Two qubits, and one mode with transverse coupling

With Pauli matrices X, Y, Z and an untruncated oscillator a, in units of a's quantum,
H = 0.5Z₁ + Z₂ + a†a + 0.5(X₁ + X₂)(a + a†).
Bound the ground energy E from below, by sums of squares and by constraints on the ground state's moments.

Bounds are rounded outwards (lower ones down, upper ones up). Gaps and percentages come from the printed numbers, unless stated otherwise.

H is real and commutes with Z₁Z₂(−1)^(a†a). A Ritz state with up to 10 quanta gives E ≤ −1.79034762, which is S ≈ 0.290 below the uncoupled level at −1.500. Dropping the square A†A with A = 0.5(X₁ + X₂) + a leaves −0.5 + 0.5Z₁ + Z₂ − 0.5X₁X₂, so E ≥ −2.0812, a gap of 1.0 S.

Any other squares A†A may be dropped too, if what remains acts on the qubits alone. Letting A combine a, a† and qubit operators of the same symmetry gives −1.8117, closing 93% of that gap. Further terms in A, the best pair first, with the runners-up in brackets:
X₁X₂a and X₁X₂a†: −1.7915, 99.6% closed (in their place, the pair with Z₁a would reach about −1.7943 and that with Z₁Z₂a −1.7971).
Y₁Y₂a and Y₁Y₂a†: −1.79046, 99.96% closed (in their place, the pair with Z₁Z₂a would reach about −1.79046 and that with Z₁a −1.79103).

Pruned and rounded, such a certificate is H = R + Σ Qᵢⱼvᵢ†vⱼ, with Q positive semidefinite and given by its lower triangle:
v = (X₁, X₂, iY₂, X₁Z₂, iY₁Z₂, Z₁X₂, a, a†, X₁X₂a, X₁X₂a†),
Q = [0.418; 0.303, 0.227; −0.061, −0.051, 0.023; 0.4, 0.317, −0.102, 0.552; −0.099, −0.084, 0.033, −0.167, 0.057; 0.171, 0.132, −0.037, 0.211, −0.061, 0.086; 0.334, 0.2, 0.022, 0.054, 0.036, 0.061, 0.702; −0.149, −0.108, 0.022, −0.144, 0.036, −0.061, −0.119, 0.055; 0.204, 0.158, −0.045, 0.252, −0.073, 0.1, 0.073, −0.073, 0.122; 0.204, 0.157, −0.045, 0.252, −0.073, 0.1, 0.073, −0.073, 0.119, 0.121].
Expanding reproduces H's terms with oscillators, for example:
X₁a: 0.334 − 0.149 + 0.158 + 0.157 = 0.5
X₂a: 0.204 + 0.204 + 0.2 − 0.108 = 0.5
a†a: 0.702 + 0.055 + 0.122 + 0.121 = 1
iY₁a: 0.1 − 0.1 = 0
iY₂a: −0.022 + 0.022 + 0.252 − 0.252 = 0
X₁Z₂a: 0.045 + 0.045 + 0.054 − 0.144 = 0
iY₁Z₂a: −0.036 + 0.036 = 0
Z₁X₂a: 0.061 − 0.061 = 0
iZ₁Y₂a: 0.073 − 0.073 = 0
a²: −0.119 + 0.119 = 0
What remains is R = −1.539 − 0.098(Z₁ − Z₂) − 0.256X₁X₂ − 0.254Y₁Y₂ − 0.272Z₁Z₂, whose lowest eigenvalue gives E ≥ −1.814. This short version closes 92% of the first gap.

Allowing every A that is linear in the oscillator is the same as minimizing ⟨H⟩ over moments of degree 2 with all ⟨A†A⟩ ≥ 0, and gives −1.790358. An eigenstate also has ⟨[H, O]⟩ = 0, which that optimum violates. Of the most violated cases, these four gain most, with shares from unrounded bounds:
[H, X₁Z₂a] = −0.5Z₂ − 0.5iX₁Y₂ − X₁Z₂a + iY₁Z₂a − i(X₁Y₂a² + X₁Y₂a†a) has the mean −0.0021. Imposed alone, it closes 18% of what is left.
[H, Z₁X₂a] = −0.5Z₁ − 0.5iY₁X₂ − Z₁X₂a + 2iZ₁Y₂a − i(Y₁X₂a² + Y₁X₂a†a) has the mean 0.0020. Imposed alone, it closes 12% of what is left.
[H, X₁X₂a²] = −X₁a − X₂a − 2X₁X₂a² + 2iX₁Y₂a² + iY₁X₂a² has the mean 0.0032. Imposed alone, it closes 8.8% of what is left.
[H, iY₁a] = −0.5Z₁ − 0.5iY₁X₂ + X₁a − iY₁a − Z₁a² − Z₁a†a has the mean −0.0020. Imposed alone, it closes 5.4% of what is left.
A ground state has ⟨O†[H, O]⟩ ≥ 0 as well, since O cannot lower its energy. One case limits the fourth moment:
O = a²: ⟨X₁a†²a + X₂a†²a + 2a†²a²⟩ ≤ 0.

In the table O runs over the products whose commutator fits the degree, and ⟨Oᵢ†[H, Oⱼ]⟩ is a positive matrix.
constraints | moments | lower bound | gap/S | time
degree 2: squares | 27 | −1.790358 | 3.6e-5 | 20 ms
and [H, O] | 27 | −1.79034821 | 2.0e-6 | 20 ms
and O†[H, O] | 27 | −1.79034821 | 2.0e-6 | 50 ms
degree 4: squares alone | 65 | −1.790358 | 3.6e-5 | 50 ms
and O†[H, O] for O = a² | 65 | −1.79034796 | 1.2e-6 | 30 ms
and [H, O] | 65 | −1.79034772 | 3.4e-7 | 40 ms
and O†[H, O] | 65 | −1.79034764* | 6.9e-8 | 90 ms
*Proved, but the solver was too inaccurate to tell whether these constraints give more.
Squares of degree 4 alone gain nothing, as their quartic terms cannot cancel. The solver's residuals are bounded with the ground state's ‖aᵏψ‖ ≤ 1, which follows from taking those powers for O. Maximizing ⟨H⟩ under the last row's constraints gives E ≤ −1.7903476 with no trial state.

With ⟨H⟩ held below the Ritz bound, the sixth row encloses these moments of the equal mixture of ground states:
moment | first row's optimum (uncertified) | proved
⟨Z₁⟩ | −0.773 | [−0.7729, −0.7728]
⟨Z₂⟩ | −0.872 | [−0.8725, −0.8724]
⟨X₁a⟩ | −0.453 | [−0.4531, −0.4529]
⟨X₂a⟩ | −0.359 | [−0.3589, −0.3587]
⟨a²⟩ | 0.406 | [0.4058, 0.4060]
⟨a†a⟩ | 0.280 | [0.2803, 0.2804]